How low can the lattice energy of rigid-ion AgGdO₂ be, over all crystal structures?

Ions are modelled as classical hard spheres with central point charges: Ag⁺ of radius 1.15 Å, Gd³⁺ of radius 1 Å and O²⁻ of radius 1.4 Å. Two ions that don't overlap have the energy Z_i Z_j/r, with r in Å, so the unit is e²/(4πε₀ Å), about 14.4 eV. The radii only define a model, which needn't reproduce a real compound. Bound E₀, the infimum of the Ewald energy per formula unit over all periodic arrangements with the composition AgGdO₂, at any density and with any cell.

Bounds are rounded outwards (lower ones down, upper ones up), and the separate crystals' energies up. Gaps come from the printed bounds, as does the final percentage saved, which is rounded up.

Onsager spreads each charge over its ion's surface. By Newton's theorem no pair energy changes, and the total with the self-energies Z²/(2R) is a nonnegative field energy. So E₀ ≥ −(1/1.15 + 9/1 + 8/1.4)/2 ≈ −(0.8696 + 9 + 5.7143)/2 ≥ −7.80. Shells of like sign may overlap, since that only lowers their repulsion. So the cations' shells can grow by δ if the anions' shrink by δ. The best δ solves 1/(1.15 + δ)² + 9/(1 + δ)² = 8/(1.4 − δ)², and δ = 0.26 gives E₀ ≥ −(1/1.41 + 9/1.26 + 8/1.14)/2 ≈ −(0.7092 + 7.1429 + 7.0175)/2 ≥ −7.44.

The contact distances are Ag–Ag 2.3, Ag–Gd 2.15, Ag–O 2.55, Gd–Gd 2, Gd–O 2.4, O–O 2.8, and the radius ratios are 0.82 and 0.71. Each structure type (or its antitype) below has its free parameters tuned within a range and is shrunk until ions touch. Only the nearest shells are listed.
type | O around Ag | O around Gd | touching, to 0.5% | volume (Å³) | E, at most
α-NaFeO₂ (c/a = 4.24) | 6 at 2.56, 2 at 3.72 | 6 at 2.40, 2 at 4.03 | Ag–O, Gd–O | 60.0 | −6.246
γ-LiFeO₂ (c/a = 1.94) | 6 at 2.55–2.56, 8 at 4.33 | 2 at 2.40, 4 at 2.55 | Ag–O, Gd–O | 64.6 | −6.050
chalcopyrite (c/a = 2.1) | 4 at 2.55, 4 at 4.56 | 4 at 2.40, 4 at 4.64 | Ag–O, Gd–O | 93.1 | −5.842
The first is R-3m (hexagonal axes) with a = 3.661 and c/a = 4.235, Ag at (0, 0, 0), Gd at (0, 0, 1/2), O at (0, 0, 0.24). Separate crystals, (1/2) Ag₂O (fluorite type, −1.975 each) + (1/2) Gd₂O₃ (corundum type, −10.427 each), give −6.201.
The α-NaFeO₂ type lies 1.194 above the better smearing bound. No shells overlap in it, so all of that is field energy.

More generally, replace each pair energy by a smooth h_ij(r) that is no larger beyond contact. If the matrix of Fourier transforms ĥ_ij(k) is positive semidefinite, the sum of h over all pairs and self-pairs is a sum of squares over k, so E₀ ≥ −[h_AgAg(0) + h_GdGd(0) + 2h_OO(0)]/2. A semidefinite program takes h_ij as a Gaussian-smoothed pair energy plus a polynomial in r² times a Gaussian, and interval arithmetic verifies it. Its dual is the relaxed optimum, a set of neighbour shells (uncertified, and counted only above 0.02 neighbours) that no crystal need have. Gaps are relative to the best lattice energy found.
method | O touching Ag | O touching Gd | h_AgAg(0), h_GdGd(0), h_OO(0) | lower bound | gap | seconds (per Gaussian width)
ionic radii | – | – | 0.870, 9.000, 2.857 | −7.80 | 25% | –
shifted radii | – | – | 0.709, 7.143, 3.509 | −7.44 | 19% | –
degree 3 | 3.09 | 11 | 0.656, 6.575, 3.120 | −6.736 | 7.8% | 0.5
degree 7 | 3.01 | 10.1 | 0.640, 6.426, 3.110 | −6.643 | 6.4% | 0.7
degree 15 | 3.02 | 9.96 | 0.637, 6.408, 3.111 | −6.634 | 6.2% | 1.7
degree 23 | 3.02 | 9.96 | 0.6373, 6.4075, 3.1111 | −6.634 | 6.2% | 3.3
So −6.634 ≤ E₀ ≤ −6.246.

nearest shells | relaxed optimum | α-NaFeO₂ type
Ag around Ag | 11.1 at 6.34, 0.5 at 8.44 | 6 at 3.66, 6 at 5.58
Gd around Ag | 3.22 at 3.44, 3.16 at 4.86 | 6 at 3.34, 6 at 4.95
O around Ag | 3.02 at 2.55, 8.54 at 4.80 | 6 at 2.56, 2 at 3.72
Gd around Gd | 9.76 at 3.25, 10.3 at 4.68 | 6 at 3.66, 6 at 5.58
O around Gd | 9.96 at 2.40, 28.7 at 4.61 | 6 at 2.40, 2 at 4.03
O around O | 9.79 at 2.98, 16 at 4.48 | 3 at 3.10, 3 at 3.58
Without the hard cores between like charges, the gap grows by less than a hundredth of itself.

So forming AgGdO₂ from the separate crystals above can save at most 7.0% of their lattice energy.